A Delsarte–Yudin test of the axes through an eigenspace embedding of the Schläfli graph as a ground state of 1/(r² + 1) on ℝP⁵

N = 27 undirected axes in ℝ⁶ act as classical particles. Two at an angle θ have the distance r = sin θ. The energy E sums 1/(r² + 1) over all 351 pairs, and E₀ is its minimum. The candidate is the axes through the vertices of the Schläfli graph, which is distance-regular with intersection array {16, 5; 1, 8}, projected on the eigenspace 4 of its adjacency matrix and normalized.

Bounds are rounded outwards (lower ones down, upper ones up). Unlike other decimals, differences from a bound (also as percentages) use its printed value.

A vertex has 16, 10 others at graph distances 1, 2. The eigenvalue equation for the inner products t_i at distance i reads 16t₁ = 4, 1 + 10t₁ + 5t₂ = 4t₁, so they are 1/4, −1/2. Their squares sum to 9/2 over all vertices, which confirms the dimension 27/(9/2) = 6. For axes these inner products are squared.

With t = cos²θ, a pair has f(t) = 1/(2 − t). The zonal polynomials of ℝP⁵ are P₁ = (6t − 1)/5, P₂ = (80t² − 48t + 3)/35, P₃ = (112t³ − 120t² + 30t − 1)/21, … Decimals are calculated from unrounded values, and then rounded.
t | partners n | f | P₁ | P₂ | P₃
1/16 | 16 | 16/31 | −1/8 | 1/112 | 37/1792
1/4 | 10 | 4/7 | 1/10 | −4/35 | 1/28
So E/N = ½ Σ n f = 1516/217. The candidate's structure factors S_k = 1 + Σ n P_k are S₁ = 0, S₂ = 0, S₃ = 27/16, so it's a 2-design. Any configuration's S_k are sums of squares, and for h = Σ c_k P_k,
2E/N = 27c₀ − h(1) + Σ n (f − h) + Σ_(k≥1) c_k S_k.
A bound needs h ≤ f and c₁, c₂, … ≥ 0.

Interpolating f at its own 1/16, 1/16, 1/4, 1/4 gives Newton coefficients 16/31, 256/961, 1024/6727, 4096/47089, and h = 77968/141267 + (41768/141267) P₁ + (4384/47089) P₂ + (768/47089) P₃. It proves E₀/N ≥ 6.97241, and misses the candidate by (c₃S₃)/2 ≈ 0.0138.

In an ideal 2-design, the 26 partners would have Σt = 7/2, Σt² = 11/16. Radau quadrature puts them at 0 and the root of 56t − 11, with weights 8.18, 17.82. The divided differences of f at 0, 11/56, 11/56 are
order 0: 1/2, 56/101, 56/101
order 1: 28/101, 3136/10201
order 2: 1568/10201
Newton's products expand as
t = 1/6 + (5/6) P₁
t(t − 11/56) = 5/168 + (113/336) P₁ + (7/16) P₂
So h = 11237/20402 + (2884/10201) P₁ + (686/10201) P₂. The slack f − h = (1568/10201)t(t − 11/56)²/(2 − t) is nonnegative on [0, 1). Hence E₀/N ≥ (27c₀ − h(1))/2 = (27 × 11237/20402 − 18377/20402)/2, and
6.98514 ≤ E₀/N ≤ 6.98618.

These bounds differ by 0.00104, which is 0.54% of the 0.194 saved over random positions. Of the slack, 69.3% comes from t = 1/16 and 30.7% from t = 1/4. The candidate is not a ground state: numerical descent reaches a verified E/N ≤ 6.98544, which is below the candidate's E/N by 0.000735, or 71% of the gap. So 6.98514 ≤ E₀/N ≤ 6.98544.

Lower degrees give 6.969 (degree 1, contacts at 0.135).